A ring of 21 squares around 1/3 of a flux quantum

A B C D E · ·
F G ○ ○ H I J
K L M N O P ·
Q R S T U · ·

A flux f = 1/3 threads the hole ○, and the lettered unit squares are field-free, with Neumann walls. Bound the lowest eigenvalue λ₁ of the continuum magnetic Laplacian.

Bounds, including those on the difference between two levels, are rounded outwards (lower ones down, upper ones up). Gaps and that difference come from the printed bounds.

For an upper bound, let ψ have constant modulus, and let its phase change only across the strips from the hole to the outside: C and D of length 1; FG, MS and NT of length 2; HIJ of length 3. They add like resistors, to Σ1/length = 23/6, so λ₁ ≤ (2π/3)²/(21×23/6) ≤ 0.0545.

From below, split ψ into its means on the squares and a remainder, which costs at least π². That gives 1/λ₁ ≤ 1/a + 1/π², where a is the lowest level of the squares' graph Laplacian, with the phase 2π/3 on LM and RS. Less 0.0248, that matrix has these Gaussian pivots:

square | neighbours | diagonal | pivot
A | B F | 1.9752 | 1.975
B | A C G | 2.9752 | 2.469
C | B D | 1.9752 | 1.570
D | C E | 1.9752 | 1.338
E | D H | 1.9752 | 1.228
F | A G K | 2.9752 | 2.318
G | B F L | 2.9752 | 1.658
H | E I O | 2.9752 | 2.134
I | H J P | 2.9752 | 2.507
J | I | 0.9752 | 0.576
K | F L Q | 2.9752 | 2.348
L | G K M R | 3.9752 | 2.592
M | L N S | 2.9752 | 2.589
N | M O T | 2.9752 | 2.589
O | H N P U | 3.9752 | 2.971
P | I O | 1.9752 | 0.713
Q | K R | 1.9752 | 1.397
R | L Q S | 2.9752 | 1.379
S | M R T | 2.9752 | 1.356
T | N S U | 2.9752 | 1.308
U | O T | 1.9752 | 0.0010

All 21 are positive, so a > 0.0248 and λ₁ ≥ 0.0247. On Crouzeix–Raviart triangles of diameter h:

h | edges | Liu's bound | linear Ritz | gap/Ritz | time
1 | 140 | 0.0269 | 0.0329 | 18% | 10 ms
1/2 | 532 | 0.0285 | 0.0310 | 8.1% | 20 ms
1/4 | 2072 | 0.02921 | 0.03016 | 3.1% | 40 ms
1/8 | 8176 | 0.02949 | 0.02987 | 1.3% | 0.2 s

Given Liu's bound on a higher level, Lehmann–Goerisch with quartic elements encloses two.

f | graph bound | given | λ₁ | λ₂ | strips' bound
1/16 | 0.000938 | λ₃ ≥ 0.403 | 0.001117 to 0.001118 | 0.2107 to 0.2108 | π²/5152 ≤ 0.00192
1/8 | 0.00372 | λ₃ ≥ 0.417 | 0.004445 to 0.004446 | 0.1985 to 0.1986 | π²/1288 ≤ 0.00767
1/4 | 0.0144 | λ₃ ≥ 0.459 | 0.01732 to 0.01733 | 0.1625 to 0.1626 | π²/322 ≤ 0.0307
1/3 | 0.0247 | λ₃ ≥ 0.488 | 0.02967 to 0.02968 | 0.1371 to 0.1372 | 8π²/1449 ≤ 0.0545
3/8 | 0.0303 | λ₃ ≥ 0.501 | 0.03638 to 0.03639 | 0.1255 to 0.1256 | 9π²/1288 ≤ 0.0690
7/16 | 0.0376 | λ₃ ≥ 0.515 | 0.04550 to 0.04551 | 0.1116 to 0.1117 | 7π²/736 ≤ 0.0939
1/2 | 0.0410 | λ₃ ≥ 0.521 | 0.04966 to 0.04967 | 0.1057 to 0.1059 | 2π²/161 ≤ 0.123

At f = 1/2 they avoid crossing by 0.0560 to 0.0563, and the lower quartic state has these probabilities, in percent and uncertified:

4.1 2.8 0.7 0.2 1.4   ·   ·
5.0 4.5   ○   ○ 3.4 4.4 4.9
6.1 6.2 6.5 6.2 5.3 5.1   ·
6.8 6.8 6.8 6.6 6.2   ·   ·